Testing whether energies add for a three-term power-law potential in two dimensions

A particle in two dimensions has H = −∇² + V with V = 4r² − r/4 − 1/r (ħ²/2m = 1). E₀ is its lowest energy. The ground state has no node, so work among radial states. Here ∇²ψ = ψ″ + ψ′/r, with weight r. Let e₁ and e₂ be the corresponding energies with V replaced by V₁ = 2r² − r/4 and by V₂ = 2r² − 1/r. Prove or refute the claim E₀ ≥ e₁ + e₂.

Bounds are rounded outwards (lower ones down, upper ones up). Percentages and bounds on e₁ + e₂ come from the rounded numbers as printed.

Adding the two Hamiltonians counts the kinetic energy twice, so the claim is not automatic. For real W(r), integrating ‖ψ′ + Wψ‖² by parts gives H = A†A + U, with A = d/dr + W and U = V + div W − W², where div W = W′ + W/r (it is enough to treat ψ that vanish near r = 0). As A†A ≥ 0, H ≥ inf U, and a number lies under U if the difference can be written with no negative term.

For V₁. With W = ar, U = (2 − a²)r² − r/4 + 2a, and inf U is largest near a = 1.36. For W = 4r/3,
  div W = 8/3 and W² = 16r²/9
  U = 2r²/9 − r/4 + 8/3
  U − 83/32 = 2r²/9 − r/4 + 7/96 = (2/9)(r − 9/16)² + 1/384 ≥ 0
so e₁ ≥ 83/32 > 2.59.

For V₂. With W = br + a, U = (2 − b²)r² − 2abr + 2b − a² + (a − 1)/r, and inf U is largest near a = 1.00 and b = 0.840. For W = 3r/4 + 1,
  div W = 3/2 + 1/r and W² = 9r²/16 + 3r/2 + 1
  U = 23r²/16 − 3r/2 + 1/2
  U − 5/46 = 23r²/16 − 3r/2 + 9/23 = (23/16)(r − 12/23)² ≥ 0
so e₂ ≥ 5/46 > 0.10.

For V. The state ψ = e^(−a²r²/2) has ⟨rⁿ⁺²⟩/⟨rⁿ⟩ = (n + 2)/(2a²) and ⟨r⟩ = √π/(2a), and kinetic energy a². So ⟨H⟩ = a² + 4/a² − √π/(8a) − √π·a, which has a minimum near a = 1.68, and a = 3/2 gives E₀ ≤ 9/4 + 16/9 − √π/12 − 3√π/2 = 145/36 − 19√π/12 < 1.23.

So E₀ ≤ 1.23 < 2.69 ≤ e₁ + e₂, and the claim is false. Numerically (uncertified) e₁ ≈ 2.640, e₂ ≈ 0.300 and E₀ ≈ 0.957, so the sum is off by 65% of the kinetic energy (3.03).